Densest packings on the stacked triangular lattice that avoid given separations

The infinite stacked triangular lattice consists of the integer points (x, y, z), with metric R² = x² + xy + y² + 2z². Each site has an occupation n = 0 or 1. Pairs fall into symmetry classes, and no two particles may form a pair of an excluded class.

class | R² | example | pairs per site
2 | 2 | (0,0,0) to (0,0,1) | 1
3′ | 3 | (0,0,0) to (1,1,0), Δz = 0 | 3
4 | 4 | (0,0,0) to (2,0,0) | 3
5 | 5 | (0,0,0) to (1,1,1) | 6
7 | 7 | (0,0,0) to (2,1,0) | 6

Bound the greatest density θ of this hard-core gas, over all configurations, when the excluded classes are {2, 4}, {2, 3′, 4}, {2, 3′, 4, 5} or {2, 3′, 4, 5, 7}.

An inequality that holds in every state of a small cluster can be averaged over all the cluster's symmetry images. That makes it a linear constraint on θ = ⟨n⟩ in any configuration, periodic or not. Below, a, b, c, … are the values on a cluster's sites, in order, and brackets give the classes of their pairs.

Excluding {2, 4}.
On the pair a (0,0,0), b (0,0,1) [excluded], ⟨(1−a)(1−b)⟩ = 1 − 2θ ≥ 0. Hence θ ≤ 1/2.
On the equilateral triangle a (0,0,0), b (2,0,0), c (0,2,0) [all pairs excluded], only one particle fits, so 1 − 3θ ≥ 0. Hence θ ≤ 1/3.
With particles only where x − y − z ≡ 0 mod 3 (3-site cell, space group R-3m), θ = 1/3 is attained.

Excluding {2, 3′, 4}.
On the centred hexagon a (1,0,0), b (2,0,0), c (0,1,0), d (1,1,0), e (2,1,0), f (0,2,0), g (1,2,0) [ae, af, ag, bc, bf, bg, ce, cg, ef excluded; ab, ac, ad, bd, be, cd, cf, de, df, dg, eg, fg in a further class 1, with R² = 1], the integer N = a+b+c−d+e+f+g has ⟨N⟩ = 5θ and ⟨N²⟩ = 7θ, so (N−1)(N−2) ≥ 0 gives 1 − 4θ ≥ 0. Hence θ ≤ 1/4.
With particles only at (0,0,0), (1,0,1), (0,1,2), with periods (2,0,1), (0,2,−1), (−2,2,1) (12-site cell, space group R32), θ = 1/4 is attained.

Excluding {2, 3′, 4, 5}.
On a (2,0,0), b (0,1,0), c (1,2,0), d (2,0,1), e (0,1,1), f (1,2,1) [all pairs excluded], only one particle fits, so 1 − 6θ ≥ 0. Hence θ ≤ 1/6.
With particles only where 2x − y + 6z ≡ 0, 3 mod 12 (12-site cell, space group C2/m), θ = 1/6 is attained.

Excluding {2, 3′, 4, 5, 7}.
On a (2,−1,0), b (0,0,0), c (1,0,0), d (2,0,0), e (3,0,0), f (0,1,0), g (1,1,0), k (2,1,0), l (−1,2,0), m (0,2,0), o (1,2,0), p (2,2,0), r (0,3,0), s (2,−1,1), t (0,0,1), u (1,0,1), v (2,0,1), w (3,0,1), β (0,1,1), γ (1,1,1), ζ (2,1,1), η (−1,2,1), κ (0,2,1), ξ (1,2,1), π (2,2,1), ρ (0,3,1), add these lines, whose means follow the arrows:
  −(a + b + c + d + e + f + g + k + l + m + o + p + r + s + t + u + v + w + β + γ + ζ + η + κ + ξ + π + ρ) → −26θ
  cd + cf + dk + fm + ko + mo + uv + uβ + vζ + βκ + ζξ + κξ − (cg + dg + fg + gk + gm + go + uγ + vγ + βγ + γζ + γκ + γξ) → 0, in class 1
Over 889 allowed states the least sum is −4, so 2 − 13θ ≥ 0. Hence θ ≤ 2/13.
With particles only where 3x − y + 6z ≡ 0, 3 mod 15 (15-site cell, space group C2/m), θ = 2/15, which is 4/195 short.

excluded classes | sites in the largest cluster that the bound uses | upper bound | packing's density | gap relative to that density
{2, 4} | 3 | 1/3 | 1/3 | 0
{2, 3′, 4} | 7 | 1/4 | 1/4 | 0
{2, 3′, 4, 5} | 6 | 1/6 | 1/6 | 0
{2, 3′, 4, 5, 7} | 26 | 2/13 | 2/15 | 15%